Temple and Schur bounds for Fe₃ as a triangle

All 3 sites are Fe³⁺ (s = 5/2). H = Σ J Sᵢ·Sⱼ over 3 bonds (model values, cm⁻¹):
J = 45 on 1–2
J = 22 on 2–3
J = 20 on 1–3
Bound E(S), the lowest energy of total spin S, and find the ground state's spin.

Bounds are rounded outwards (lower ones down, upper ones up), and the squared elements w and the terms of Schur's sum are rounded up. Errors and differences come from the printed numbers.

With S(…) summing spins, H is H₀ = 45 S₁·S₂ + 20 S(1,2)·S₃ plus V = 2 S₂·S₃. If S(1,2) has spin a, H₀ has Kambe's levels ε = 12.5 a(a+1) + 10 S(S+1) − 481.25. Also 2 S₂·S₃ ≥ −2×(5/2)×(5/2 + 1) = −17.5.

By Weyl, a sector's nth level is at least its nth ε − 17.5; ρ is this bound for n = 2. Its first Kambe state has ⟨H⟩ = η ≥ E, where each bond of V adds J × projection factors × the dot product of the groups it joins. V's squared elements w to other states follow from 6j symbols, and only nonzero ones are listed. Temple gives E ≥ η − Σw/(ρ − η) if η < ρ. The Schur complement gives E ≥ L if L < ρ and Σ w/(ε − 17.5 − L) ≤ η − L.

S = 3/2, 4 multiplets: a = 1 at ε = −418.75, 2 at −368.75, 3 at −293.75, 4 at −193.75.
  η = −418.75 + 2×(1/2)×(−7/2) = −422.25, and ρ = −386.25.
  To a = 2 at −368.75: w = 2²×42/5 = 33.6
  Temple: E ≥ −422.25 − 33.6/36 ≥ −423.184.
  Schur: L = −423.161 works, as 33.6/36.911 ≤ 0.9103 ≤ 0.911.

S = 1/2, 2 multiplets: a = 2 at ε = −398.75, 3 at −323.75.
  η = −398.75 + 2×(1/2)×(−7) = −405.75, and ρ = −341.25.
  To a = 3 at −323.75: w = 2²×27/16 = 6.75
  Temple: E ≥ −405.75 − 6.75/64.5 ≥ −405.855.
  Schur: L = −405.855 works, as 6.75/64.605 ≤ 0.1045 ≤ 0.105.

S = 5/2, 6 multiplets: a = 0 at ε = −393.75, 1 at −368.75, 2 at −318.75, 3 at −243.75, …
  η = −393.75 + 0 = −393.75, and ρ = −386.25.
  To a = 1 at −368.75: w = 2²×1225/48 < 102.1
  Temple: E ≥ −393.75 − 102.1/7.5 ≥ −407.364.
  Schur: L = −400.778 works, as 102.1/14.528 ≤ 7.0279 ≤ 7.028.

Diagonalization certifies −422.94296 ≤ E(3/2) ≤ −422.94295. Errors from that upper end, relative to η − E ≈ −422.25 + 422.94295 = 0.69295, with Schur and Ritz keeping the lowest Kambe states exactly:
  Weyl: ≥ −436.25 (1920%)
  Temple: ≥ −423.184 (35%)
  1 state: ≥ −423.161 (31%), ≤ −422.25 (100%)
  2 states: ≥ −422.94319 (0.035%), ≤ −422.9400 (0.43%)
  3 states: ≥ −422.94296 (<0.01%), ≤ −422.94294 (<0.01%)

For other spins Weyl gives E(7/2) ≥ −316.25 from a = 1, E(9/2) ≥ −176.25 from a = 2, E(11/2) ≥ 8.75 from a = 3, and no less for the rest. So S = 3/2 is lowest, by between −405.855 + 422.94295 = 17.08795 and −405.75 + 422.94296 = 17.19296 cm⁻¹.